Two electrons and a fixed charge of −0.5 in a trap: a moment bootstrap for the energy, and which identities to add

Electrons 1 and 2 move around a fixed centre of charge −0.5. Their distances from it are a and b, and from each other u, and ∇ acts on the coordinates of both. A harmonic trap of frequency 0.3 pulls both towards the centre. E is the ground-state energy. In atomic units
  H = −∇²/2 + V, with V = 1/(2a) + 1/(2b) + 1/u + 9a²/200 + 9b²/200.
A large variational calculation gives E ≈ 1.770898 (computed). The task is to prove a lower bound without a basis set.

The configurations are |a − b| ≤ u ≤ a + b. The cosines of the triangle's angles at 1, 2 and the centre are c₁ = (a² + u² − b²)/(2au), c₂ = (b² + u² − a²)/(2bu) and c = (a² + b² − u²)/(2ab). The lowest state is unique and has no nodes, so it is a function of a, b and u that is symmetric in a and b. With Δ = ∇²,
  |∇a|² = 1, |∇b|² = 1, |∇u|² = 2, ∇a·∇b = 0, ∇a·∇u = c₁, ∇b·∇u = c₂, Δa = 2/a, Δb = 2/b, Δu = 4/u.

Let ψ be the lowest state, ⟨X⟩ the mean of X with weight |ψ|², and g = ∇ ln ψ. For any function f, ⟨f(H − E)⟩ = 0, which after integrating by parts reads
  ⟨f|g|²/2 + f(V − E) − Δf/4⟩ = 0.
For any vector field Y, integrating by parts gives
  ⟨Y·g + div Y/2⟩ = 0,
where div(h∇v) = ∇h·∇v + hΔv. Here Y and ∇f must stay bounded near the charges, have no jumps, and grow at most like a power, so that no boundary term is left. The bootstrap keeps a few of these identities, forgets that they come from a wave function, and allows any probability distribution of the configuration and of g that satisfies them. The bound is the lowest energy of any allowed distribution. An identity that this distribution already satisfies can't improve it alone. One that it violates may not either, if other distributions tie with it. To prove a bound, add the identities with multipliers, so that f and Y become sums, and κ multiplies the virial theorem, ⟨|g|²/2 − V′/2⟩ = 0, where V′ is the derivative of V with respect to a dilation, which multiplies each term by its degree in length. Completing the square in g gives
  ⟨f(V − E) − κV′/2 − Δf/4 + div Y/2 − |Y|²/(2(f + κ))⟩ ≤ 0, provided that f ≥ 0 and f + κ ≥ 0.
So if the function in these brackets is nowhere negative with E₀ in place of E, then (E − E₀)⟨f⟩ ≥ 0, and E ≥ E₀. “Proved” means that this was verified rigorously for all configurations by Bernstein subdivision. Proved bounds are rounded down, and the gaps and their percentages come from the bounds and E as printed. Limits are for ε → 0⁺, and a vanishing probability can still add to a mean that is large there. The distributions are rounded, so they meet even the kept identities only to within about 3% of their terms.

Each round scans a list of 25 simple identities for single additions, taking each f with its matching Y. It also looks for groups, by adding all the identities up to some degree and, if they gain, dropping the least useful in turn. It sets aside additions that gain too little, are numerically doubtful, or would bring more than 8 new identities or 20 in all. Of the rest it keeps the one with the largest estimate of ln(old gap/new gap)/(n + 1), even if another has a better bound. Here n is the number of identities added, and the gap is to the computed E. Any other additions shown are picked afterwards, and only if their bounds are worse and don't nearly tie. The tests on the distributions also come afterwards, and play no part in the choice.

Start with (1) and (2):
  (1) f = 1: ⟨|g|²⟩/2 + ⟨1/a⟩/2 + ⟨1/b⟩/2 + ⟨1/u⟩ + 9⟨a²⟩/200 + 9⟨b²⟩/200 − E = 0.
  (2) Y = ∇a + ∇b: ⟨∇a·g⟩ + ⟨∇b·g⟩ + ⟨1/a⟩ + ⟨1/b⟩ = 0.
With f = 1 and Y = 0.4∇a + 0.4∇b, E ≥ 1.31 is proved, which leaves a gap of 0.46 to the computed E.

Round 1. Some of the candidate identities:
  (3) Y = ∇u: ⟨∇u·g⟩ + 2⟨1/u⟩ = 0.
  (4) f = a + b: ⟨(a + b)|g|²⟩/2 − ⟨1/a⟩/2 − ⟨1/b⟩/2 + 1 + ⟨a/b⟩/2 + ⟨a/u⟩ + ⟨b/a⟩/2 + ⟨b/u⟩ + 9⟨a³⟩/200 + 9⟨a²b⟩/200 + 9⟨ab²⟩/200 + 9⟨b³⟩/200 − E⟨a + b⟩ = 0.
  (5) Y = a∇a + b∇b: ⟨a∇a·g⟩ + ⟨b∇b·g⟩ + 3 = 0.
  (6) Y = u∇a + u∇b: ⟨u∇a·g⟩ + ⟨u∇b·g⟩ + ⟨c₁ + c₂⟩/2 + ⟨u/a⟩ + ⟨u/b⟩ = 0.
  (7) The virial theorem, from ⟨[H, G]⟩ = 0 for the generator G of dilations: ⟨|g|²⟩/2 + ⟨1/a⟩/4 + ⟨1/b⟩/4 + ⟨1/u⟩/2 − 9⟨a²⟩/200 − 9⟨b²⟩/200 = 0.
Adding identities to those kept so far would give (computed):
  (3), (4) and (5): E ≥ 1.73
  (6): E ≥ 1.46
  (7): no gain (meaning under about 1% of what is left to gain)
  (3): E ≥ 1.38
Keep (3), (4) and (5). Leaving one of them out would give, for example (computed):
  (3) and (5) alone: E ≥ 1.68
  (3) and (4) alone: E ≥ 1.38
With f = 1 + 0.024a + 0.024b and Y = (0.4a − 0.347)∇a + (0.4b − 0.347)∇b − 0.22∇u, E ≥ 1.729 is proved, which leaves a gap of 0.042.
The allowed distribution with the lowest energy is about this one (computed), which no wave function has:
  probability 0.67 at a = 4, b = 1.86, u = 3.98 (76° apart as seen from the centre), with g = −1.1∇a − 0.348∇b + 0.19∇u
  probability 0.33 at a = 1.75, b = 1.75, u = 3.5 (in line on opposite sides of the centre), with g = −0.326∇a − 0.326∇b + 0.203∇u

Round 2. Some of the candidate identities, tested on this distribution with E = 1.729:
  (8) Y = au∇u + bu∇u: ⟨(au + bu)∇u·g⟩ + 3⟨a⟩ + 3⟨b⟩ + ⟨u(c₁ + c₂)⟩/2 = 0.
    Here the left side is −11.6 + 9.8 + 5.5 + 2.6 ≈ 6.3.
  (9) f = u: ⟨u|g|²⟩/2 − ⟨1/u⟩ + 1 + ⟨u/a⟩/2 + ⟨u/b⟩/2 + 9⟨a²u⟩/200 + 9⟨b²u⟩/200 − E⟨u⟩ = 0.
    Here the left side is 1.35 − 0.26 + 1.00 + 0.66 + 1.05 + 2.08 + 0.57 − 6.61 ≈ −0.16.
  (6) as above.
    Here the left side is −2.62 − 0.96 + 0.70 + 1.33 + 2.09 ≈ 0.54.
  (10) f = ab: ⟨ab|g|²⟩/2 − ⟨a/b⟩/2 − ⟨b/a⟩/2 + ⟨a⟩/2 + ⟨ab/u⟩ + ⟨b⟩/2 + 9⟨a³b⟩/200 + 9⟨ab³⟩/200 − E⟨ab⟩ = 0.
    Here the left side is 2.5 − 0.9 − 0.3 + 1.6 + 1.5 + 0.9 + 3.7 + 0.9 − 10.4 ≈ −0.5.
  (11) Y = ab∇a + ab∇b: ⟨ab∇a·g⟩ + ⟨ab∇b·g⟩ + 3⟨a⟩/2 + 3⟨b⟩/2 = 0.
    Here the left side is −4.76 − 1.65 + 4.89 + 2.74 ≈ 1.22.
  (7) as above.
    Here the left side is 0.340 + 0.089 + 0.137 + 0.131 − 0.528 − 0.150 ≈ 0.019.
Adding identities to those kept so far would give (computed):
  (8): E ≥ 1.744
  (6) and (9): E ≥ 1.741
  (10) and (11): E ≥ 1.735
  (7): no gain
Keep (8). With f = 1 + 0.054a + 0.054b and Y = (0.45a − 0.386)∇a + (0.45b − 0.386)∇b + (−0.322 + 0.004au + 0.004bu)∇u, E ≥ 1.744 is proved, which leaves a gap of 0.027.
The allowed distribution with the lowest energy is about this one (computed), which no wave function has:
  probability 0.63 at a = 2.49, b = 2.45, u = 3.25 (82° apart as seen from the centre), with g = −0.58∇a − 0.566∇b + 0.203∇u
  probability 0.26 at a = 4.955, b = 1.595, u = 6.55 (in line on opposite sides of the centre), with g = −1.36∇a − 0.25∇b + 0.11∇u
  probability 0.11 at a = 1.275, b = 1.275, u = 2.55 (in line on opposite sides of the centre), with g = −0.165∇a − 0.165∇b + 0.26∇u

Round 3. Some of the candidate identities, tested on this distribution with E = 1.744:
  (7) as above.
    Here the left side is 0.343 + 0.098 + 0.127 + 0.138 − 0.471 − 0.208 ≈ 0.027.
  (9) as above.
    Here the left side is 1.79 − 0.28 + 1.00 + 0.69 + 1.06 + 2.47 + 0.77 − 7.03 ≈ 0.47.
  (12) Y = a∇b + b∇a: ⟨b∇a·g⟩ + ⟨a∇b·g⟩ + ⟨a/b⟩ + ⟨b/a⟩ = 0.
    Here the left side is −1.19 − 0.85 + 1.56 + 0.81 ≈ 0.33.
Adding identities to those kept so far would give (computed):
  (7): E ≥ 1.7447
  (9): E ≥ 1.7503
  (12): E ≥ 1.7450
Keep (9). With f = 1 + 0.032a + 0.032b + 0.03u and Y = (0.45a − 0.377)∇a + (0.45b − 0.377)∇b + (−0.34 + 0.005au + 0.005bu)∇u, E ≥ 1.749 is proved, which leaves a gap of 0.022.
One more round was tried, but did not end in a better proved bound.

With 7 identities, the gap is 4.8% of the first one.